The one-dimensional soft-Coulomb model of H₄

Four electrons on a continuous line repel by w(r) = 1/√(r² + 2.25), in atomic units. Fixed nuclei of charges 1, 1, 1 and 1 at x = −4.5, −1.5, 1.5 and 4.5 attract each with v(x) = −1/√((x + 4.5)² + 2.25) − 1/√((x + 1.5)² + 2.25) − 1/√((x − 1.5)² + 2.25) − 1/√((x − 4.5)² + 2.25). E is the lowest singlet, and E′ the lowest triplet. Nuclear repulsion is not included.

Bounds, including those on v and orbital energies, are rounded outwards (lower ones down, upper ones up). Gaps come from the printed numbers.

Cutting the line at ±18 with Neumann conditions can only lower E, and v ≥ −0.230 outside. With one, two, three or four electrons out there, their repulsion dropped and the rest bounded as below, the energy is at least −2.971 − 0.230 = −3.201, −2.323 − 2 × 0.230 = −2.783, −1.336 − 3 × 0.230 = −2.026 or −4 × 0.230 = −0.920. So a lower bound for |x| < 18 holds on the whole line, up to −3.201.

At the nuclei, v(1.5) = −1/√38.25 − 1/√11.25 − 2/3 − 1/√11.25 = −1.425 and v(4.5) = −1/√83.25 − 1/√38.25 − 1/√11.25 − 2/3 = −1.236. Inside the cuts, orbitals 1 to 6 have energies of at least −1.336, −1.193, −1.032, −0.873, −0.678, −0.536. Dropping w gives E ≥ −2 × 1.336 − 2 × 1.193 = −5.058.

A preliminary trial state gives E ≤ −3.32. Bazley's inequality w ≥ P[P(w + c)⁻¹P]⁻¹P − c holds for any projection P and shift c > 0. If P keeps the orbital products with energy under the cutoff −3.32 + 6c, all others stay at or above −3.32, and a finite matrix gives the bound. Projected singly, the pairs in the orbitals (1,1,2,2), even or odd under exchange, would trade means for harmonic means:
pair | number | ⟨w⟩ | 1/⟨1/(w + 0.05)⟩ − 0.05
(1,1) even | 1 | 0.431 | 0.373
(1,2) odd | 3 | 0.350 − 0.093 ≈ 0.257 | 0.230
(1,2) even | 1 | 0.350 + 0.093 ≈ 0.443 | 0.387
(2,2) even | 1 | 0.344 | 0.260
First order is about −5.058 + 0.431 + 3 × 0.257 + 0.443 + 0.344 ≈ −3.069. The cutoff −3.02 keeps 507 singlets and gives −3.335. The best trial state's main configurations in the first eight orbitals have these uncertified weights.
orbitals | energy | in that matrix's lowest state | in the best trial state
(1,1,2,2) | −2 × 1.336 − 2 × 1.193 = −5.058 | 0.4524 | 0.4502
(1,1,2,4) | −2 × 1.336 − 1.193 − 0.873 = −4.738 | 0.2005 | 0.2007
(1,2,2,3) | −1.336 − 2 × 1.193 − 1.032 = −4.754 | 0.1864 | 0.1859
(1,1,3,3) | −2 × 1.336 − 2 × 1.032 = −4.736 | 0.0422 | 0.0425
(1,2,3,4) | −1.336 − 1.193 − 1.032 − 0.873 = −4.434 | 0.0245 | 0.0245
(1,1,2,6) | −2 × 1.336 − 1.193 − 0.536 = −4.401 | 0.0208 | 0.0210
(1,2,2,5) | −1.336 − 2 × 1.193 − 0.678 = −4.400 | 0.0179 | 0.0180
all others | – | 0.0553 | 0.0572

Rayleigh–Ritz with walls at ±18 gives upper bounds, and gaps are relative to w's effect, 1.73.
c | cutoff | Neumann states | lower | upper | gap | time
0.05 | −3.02 | 507 | −3.3341 | −3.3326 | 0.087% | 0.19 s
0.15 | −2.42 | 1441 | −3.33336 | −3.33286 | 0.029% | 1.2 s
So −3.33336 ≤ E ≤ −3.33286. Removing electrons in turn (the least spin is lowest, by Lieb–Mattis) leaves H₄⁺ in [−2.97052, −2.97039], costing 0.36234 to 0.36297, then H₄²⁺ in [−2.32219, −2.32217], costing 0.64820 to 0.64835, then H₄³⁺ in [−1.33537, −1.33536], costing 0.98680 to 0.98683.

The same method encloses the other state.
state | bound without w (inside the cuts) | main orbitals and weight | lower | upper | minus E
lowest triplet | −4.897 | (1,1,2,3), 54% | −3.27185 | −3.27087 | [0.06101, 0.06249]

Moving the four nuclei gives:
spacings | nuclear repulsion | that plus E | E′ − E
2, 2, 2 | 3w(2) + 2w(4) + w(6) = 1.8299 | [−1.9945, −1.9929] | [0.1132, 0.1176]
2.5, 2.5, 2.5 | 3w(2.5) + 2w(5) + w(7.5) = 1.5429 | [−2.0180, −2.0159] | [0.0852, 0.0895]
3, 3, 3 | 3w(3) + 2w(6) + w(9) = 1.327407 | [−2.00596, −2.00545] | [0.06101, 0.06249]
3.5, 3.5, 3.5 | 3w(3.5) + 2w(7) + w(10.5) = 1.1615 | [−1.9824, −1.9812] | [0.0398, 0.0431]
4.5, 4.5, 4.5 | 3w(4.5) + 2w(9) + w(13.5) = 0.9253 | [−1.93498, −1.93432] | [0.01539, 0.01726]
So along this path the total has a local minimum between (2, 2, 2) and (3, 3, 3).